A particle in a decomino

· A B C ·
· D E F G
H I J · ·

A to J are unit squares. Bound the lowest eigenvalue λ of the continuum −∇² in the lettered region, with ψ = 0 on its walls. How much does λ rise when one square is removed?

Bounds, including those on each rise, are rounded outwards (lower ones down, upper ones up). Gaps and rises come from the printed bounds.

Enlarging the region lowers λ, so the enclosing 5×3 box gives λ ≥ π²(1/25 + 1/9) ≥ 1.491. Rounding it into a disc of the same area 10 also lowers it (Faber–Krahn), so λ ≥ 2.4048²π/10 ≥ 1.816. Along a wall-to-wall chord of length ℓ, the kinetic energy is at least π²/ℓ² per unit probability. Summed over the axis-parallel chords through a point, 1/ℓ² is 1/16 + 1/9 = 25/144 in D and E; 1/9 + 1/9 = 2/9 in A, B, I and J; 1/16 + 1/4 = 5/16 in F; 1/9 + 1/4 = 13/36 in C; 1/16 + 1 = 17/16 in G; 1/9 + 1 = 10/9 in H. So λ ≥ 25π²/144 ≥ 1.713.

The inscribed 3×2 rectangle ABCDEF gives λ ≤ 13π²/36 ≤ 3.565. A better trial state mixes the normalized ground states of three rectangles, each extended by zero: u₁ on ABCDEF (3×2, level 3.565), u₂ on ABDEIJ (2×3, level 3.565) and u₃ on DEFG (4×1, level 10.49). Where they overlap, (∫uᵢuⱼ, ∫∇uᵢ·∇uⱼ) is (0.656, 1.44) for u₁u₂; (0.534, 1.65) for u₁u₃; (0.429, 0.737) for u₂u₃. These are rounded to the safe side, and ψ = 10u₁ + 10u₂ + u₃ has ∫ψ² ≥ 351.46 and ∫|∇ψ|² ≤ 1059.23, so λ ≤ 3.014.

Hersch's method gives each shared edge its own number p, and adds p∫ψ² over that edge to the energy on one side and −p∫ψ² on the other, which changes nothing in total. Each square then separates into intervals with these Robin coefficients at their ends (∞ at walls), and λ is at least the lowest square's level. The table gives each interval's two coefficients and its ground state, with rounded constants and coordinates measured within the square, and adds up the exact levels, each rounded down.

square | x ends: ground state | y ends: ground state | level ≥
A | (∞, −0.54): sin(1.12x) | (−0.53, ∞): sin(1.13(1−y)) | 1.259 + 1.284 = 2.543
B | (0.54, 0.55): cos(0.999x − 0.50) | (−0.43, ∞): sin(1.24(1−y)) | 0.997 + 1.527 = 2.524
C | (−0.55, ∞): sin(1.11(1−x)) | (−0.52, ∞): sin(1.14(1−y)) | 1.234 + 1.309 = 2.543
D | (∞, −0.36): sin(1.30x) | (0.37, 0.53): cos(0.912y − 0.39) | 1.692 + 0.831 = 2.523
E | (0.36, 1.09): cos(1.10x − 0.32) | (1.16, 0.43): cos(1.15y − 0.79) | 1.206 + 1.319 = 2.525
F | (−1.09, 2.73): sinh(0.938(1−x) + 0.36) | (∞, 0.52): sin(1.85y) | −0.881 + 3.405 = 2.524
G | (−2.73, ∞): sinh(2.71(1−x)) | (∞, ∞): sin(πy) | −7.321 + 9.869 = 2.548
H | (∞, −2.73): sinh(2.71x) | (∞, ∞): sin(πy) | −7.321 + 9.869 = 2.548
I | (2.73, −0.3): sin(0.930x + 0.33) | (∞, −0.37): sin(1.29y) | 0.865 + 1.668 = 2.533
J | (0.3, ∞): sin(1.74(1−x)) | (∞, −1.16): sinh(0.704y) | 3.032 − 0.496 = 2.536

Hence λ ≥ 2.523, set by D. Subdividing tightens this. Each row below uses the optimal p on its grid for the lower bound, and Rayleigh–Ritz with piecewise biquadratic functions for the upper one. Graded parts grow as 1:3:5:… from both ends.

parts per side | numbers p | functions | lower | upper | gap/upper | time
1 | 12 | 25 | 2.528 | 2.704 | 6.5% | 8 ms
2 equal | 64 | 129 | 2.590 | 2.681 | 3.4% | 10 ms
4 equal | 288 | 577 | 2.630 | 2.673 | 1.6% | 30 ms
8 equal | 1216 | 2433 | 2.651 | 2.670 | 0.71% | 80 ms
8 graded | 1216 | 2433 | 2.6587 | 2.6683 | 0.36% | 80 ms
16 graded | 4992 | 9985 | 2.6652 | 2.6680 | 0.10% | 0.4 s

The certificate's 2.523 closes 83% of the gap between Faber–Krahn's 1.816 and the upper bound 2.6680.

Removing a square can only raise λ. The same method encloses the new level, here for six of the squares, favouring the well-occupied ones, beside the (uncertified) probability that each held before. Rises are measured from [2.6652, 2.6680].

removed | probability | lower | upper | rise
B | 17% | 4.280 | 4.292 | 60% to 62%
C | 4.7% | 3.204 | 3.212 | 20% to 21%
D | 17% | 4.285 | 4.297 | 60% to 62%
E | 36% | 7.962 | 7.996 | 198% to 201%
F, which cuts off G | 6.9% | 3.406 | 3.410 | 27% to 28%
J | 6.0% | 3.415 | 3.420 | 27% to 29%